TM gap above band 4 of a square photonic crystal of round rods, with plane group p4

Light in the plane of an infinite crystal obeys −∇²E = (2πν)² εE, for the field perpendicular to the plane, where ν is 1 over the vacuum wavelength. The cell is spanned by perpendicular vectors of length 1. With centres in fractional coordinates, ε = 9 in discs of radius 0.11 centred at (0.05, 0.3), (0.3, 0.95), (0.7, 0.05) and (0.95, 0.7); and ε = 1 elsewhere. Bound max ν₄(k) and min ν₅(k) over the Brillouin zone.

Bounds, including that on |k|, are rounded outwards (lower ones down, upper ones up). So are the percentages that bound gap/midgap, which come from the printed bounds on ν.

Wave vectors are listed in the reciprocal basis, so exp(2πi G·r) is periodic for integers G = (h, j), and |G|² = h² + j². The discs fill f = 4×π×0.11² ≈ 0.15205 of the cell. So ε has mean 2.216 and Fourier coefficients 8 × f F S, where F = 2J₁(x)/x at x = 2π|G| × radius, and S is the mean of exp(−2πi G·r) over the centres. These are the first few, with each entry calculated from unrounded values:

G | G² | x | F | S | coefficient
(1, 0) | 1 | 0.69 | 0.941 | 0.321 | 0.368
(1, 1) | 2 | 0.98 | 0.885 | −0.294 | −0.316
(2, 0) | 4 | 1.38 | 0.779 | 0 | 0
(2, 1) | 5 | 1.55 | 0.730 | −0.880 | −0.781
(1, 2) | 5 | 1.55 | 0.730 | −0.139 | −0.124
(2, 2) | 8 | 1.95 | 0.593 | −0.655 | −0.472
(3, 0) | 9 | 2.07 | 0.551 | 0.698 | 0.468

Write [g] for a function's matrix in the kept plane waves. Ritz's method, with [ε], gives upper bounds. By Cauchy–Schwarz, multiplication by a positive g is at least the operator that is [1/g]⁻¹ on those waves and 0 on the rest. Apply that to g = c − ε, with a constant c > 9. The omitted waves then decouple and see ε = c. So replacing [ε] by c − [1/g]⁻¹ gives lower bounds, so long as each omitted wave has |k + G|² ≥ cν².

Symmetry and time reversal leave 1/4 of the zone, a triangle with corners Γ = (0, 0), M = (1/2, 1/2) and M′ = (1/2, −1/2). There |k| ≤ 0.7072, so c = (least omitted |G| − 0.7072)²/0.88², rounded down, serves up to ν = 0.88. Where a coarse search puts the edges:

waves | next G² | c | ν₄ at (1/2, 1/4) | ν₅ at M | time
13 | 5 | 3.01 | ≤ 0.663, no lower bound | ≤ 0.812, no lower bound | 3 ms
45 | 16 | 14 | [0.577, 0.617] | [0.700, 0.743] | 10 ms
137 | 45 | 46.5 | [0.6066, 0.6109] | [0.7315, 0.7348] | 36 ms
349 | 113 | 127 | [0.60960, 0.61045] | [0.73368, 0.73436] | 0.2 s

With 349 waves, the symmetry points and corners have:

k | vacuum ν² | ν₄ | ν₅
Γ | 0, 1 (×4) | [0.556, 0.558] | [0.822, 0.824]
X = (1/2, 0) | 1/4 (×2), 5/4 (×4) | [0.596, 0.597] | [0.815, 0.817]
M | 1/2 (×4), 5/2 (×8) | [0.590, 0.592] | [0.733, 0.735]

The quadratic form is convex in k. So on a triangle, the top Ritz value in the centre's four lowest states is greatest at a corner, and bounds ν₄ from above. Five triangles give ν₄ ≤ 0.6337:

corners | its ν there
Γ, (1/4, 1/4), (1/2, 0) | 0.5981, 0.6240, 0.6177
Γ, (1/2, 0), (1/4, −1/4) | 0.5946, 0.6258, 0.6223
(1/4, −1/4), (1/2, −1/4), M′ | 0.6337, 0.6164, 0.6047
(1/4, −1/4), (1/2, 0), (1/2, −1/4) | 0.6202, 0.6178, 0.6178
(1/4, 1/4), M, (1/2, 0) | 0.6226, 0.6235, 0.6335

For ν₅, take the lower-bound form, replace it by its tangent in k at the centre, and add a large penalty, of rank four, on its own four lowest states there. The least eigenvalue is then at most ν₅², and concave in k, so it's least at a corner. Five triangles give ν₅ ≥ 0.6709:

corners | its ν there
Γ, (1/4, 1/4), (1/2, 0) | 0.7748, 0.7669, 0.7742
Γ, (1/2, 0), (1/4, −1/4) | 0.7736, 0.7700, 0.7704
(1/4, −1/4), (1/2, 0), M′ | 0.7670, 0.7681, 0.6709
(1/4, 1/4), (1/2, 1/4), (1/2, 0) | 0.7615, 0.7484, 0.7969
(1/4, 1/4), M, (1/2, 1/4) | 0.7598, 0.7049, 0.7491

Now bisect the worst cell repeatedly, each half keeping its parent's bound if that is better.

triangles | max ν₄ ≤ | min ν₅ ≥ | gap/midgap ≥ | time
1 + 1 | 0.7362 | 0.4660 | not proved | 71 ms
5 + 5 | 0.6337 | 0.6709 | 5.7% | 0.4 s
20 + 20 | 0.6202 | 0.7334 | 16.7% | 1.7 s
80 + 80 | 0.6126 | 0.7336 | 17.9% | 7.3 s
240 + 80 | 0.6122 | 0.7336 | 18.0% | 11 s

So 0.6122 < ν < 0.7336 has no TM mode. Conversely ν₄ ≥ 0.6112 at (3/8, 1/4) and ν₅ ≤ 0.73436 at M, which encloses both edges and limits the ratio to 18.4%. Before rounding, the cutoff's uncertainty in those two levels makes up 95% of the enclosures' combined width. The Ritz states of ν₄ at (3/8, 1/4) and ν₅ at M′ hold 87% and 48% of their electric energy where ε = 9.

TE modes fill this gap: band 2 runs from below 0.459 at X = (1/2, 0) to above 0.824 at Γ.

With 145 waves and other sizes:

radius | max ν₄ | min ν₅
0.095 | [0.648, 0.660] | [0.762, 0.769]
0.105 | [0.619, 0.628] | [0.740, 0.746]
0.115 | [0.592, 0.601] | [0.719, 0.724]
0.125 | [0.570, 0.578] | [0.696, 0.702]

Raising ε anywhere lowers every frequency, so 0.66 < ν < 0.696 stays free of TM modes even if each radius errs independently by up to 0.015.